Ground state of 23 particles with the inverse-cube repulsion 1/r³ on a ring torus

23 identical classical particles lie on the torus (ρ − 3)² + z² = 1 (ρ is the distance from the z axis). Each of the 253 pairs adds v = 1/r³, with r the straight-line distance. Enclose the lowest energy E₀ over all configurations.

Bounds are rounded outwards (lower ones down, upper ones up). Gaps come from the printed bounds.

The tangent in r² at r = 5.78 gives v ≥ 0.012946 − 0.00023252r² (rounded outwards). All points lie in a ball of squared radius 16, so Σ_pairs r² ≤ 8464, and E₀ ≥ 1.30. A regular 23-gon at ρ = 4 has the distances 1.089, 2.158, 3.187, 4.157, 5.049, 5.847, 6.536, 7.103, 7.538, 7.833, 7.981. Unrounded, they give v = 0.7736, 0.09945, 0.03089, 0.01392, 0.007771, 0.005003, 0.003582, 0.002790, 0.002335, 0.002081, 0.001967, so E₀ ≤ 21.7.

The best of 600 numerical descents (point group Cs), with its particles grouped by place on the meridian, and with distances and energies from the unrounded positions:
particles | ρ | z | azimuths φ (°) | nearest r | Σv within
5 | 2.43 to 2.8 | 0.82 to 0.98 | 28 105 164 224 301 | 1.81 to 1.94 | 0.2309
8 | 3.83 to 3.97 | 0.22 to 0.56 | 0 46 76 133 195 253 282 329 | 1.83 to 1.99 | 0.5686
5 | 3.56 to 3.88 | −0.83 to −0.48 | 22 102 164 227 307 | 1.81 to 1.96 | 0.0763
5 | 2.67 to 2.96 | −1 to −0.94 | 66 133 195 262 344 | 1.83 to 2.01 | 0.1930
Pairs between rows add 1.4857 (1 with 2), 0.8935 (1 with 3), 0.7614 (1 with 4), 1.2970 (2 with 3), 1.3709 (2 with 4), 0.9803 (3 with 4). The total, verified and rounded up, gives E₀ ≤ 7.858.

Let K(x, x′) = Σ_m K_m(s, s′) cos m(φ − φ′), s being the place on the meridian. If each K_m is a positive semidefinite form in a few functions of s, then Σ_ij K, with i = j included, is a sum of squares. Subtracting it and sharing the one-body terms among the pairs gives E₀ ≥ 253 min [v − 2K(x, x′) + W(x) + W(x′)] with W = −K(x, x)/22. With functions adapted to the trial configuration above, a semidefinite program picks K at sampled positions, and the minimum is then bounded rigorously on small cells that cover all positions. Its dual, the relaxed optimum, is a pair distribution that no configuration need have. The table gives its (uncertified) particle count and mean z in zones cut midway between the rows above, omitting zones with under 0.01 and merging neighbours whose means nearly coincide. Gaps are relative to 23a|v′(a)| = 9.75, with a = 1.92 the median nearest distance.
functions for m = 0, 1, … | relaxed optimum | lower bound | gap | seconds
4 3 1 1 | 0.08 at 0.78, 22.86 at 0.01, 0.06 at −0.78 | 3.80 | 42% | 4.4
4 3 3 3 1 1 | 2.47 at 0.79, 9.41 at 0.63, 8.5 at −0.63, 2.62 at −0.96 | 6.10 | 18% | 4.6
6 5 5 4 3 3 2 1 1 | 5.49 at 0.91, 6.96 at 0.4, 6.22 at −0.62, 4.33 at −0.91 | 7.514 | 3.5% | 5.0
8 7 7 7 5 5 5 4 3 2 2 1 1 | 5.61 at 0.94, 6.93 at 0.36, 5.24 at −0.55, 5.22 at −0.93 | 7.759 | 1.0% | 6.1
12 9 9 9 9 9 7 7 7 5 5 4 3 3 2 1 1 | 5.4 at 0.95, 6.65 at 0.41, 5.61 at −0.5, 5.34 at −0.95 | 7.793 | 0.67% | 11

A harmonic costs nothing on a thin ring where its own sum vanishes. On the trial's largest row, the unrounded angles give Σ_ij cos m(φ − φ′) = 1.22, 0.22, 0.15, 1.1, 10.65, 4.63, 3.3, 1.93, 17.39, 8.18, 3.17, 13.91, 14.23, 20.77 for m = 1 to 14. Of the best kernel's gap of 0.065 (with shares from unrounded values), 29% is the trial's Σ_ij K, led by m = 1 (8%), m = 4 (8%) and m = 2 (4%). Passing from sampled positions to whole cells loses 11%, and the rest is pairs above the minimum.

In all, 7.793 ≤ E₀ ≤ 7.858, a gap of 0.67% against the tangent's 67%.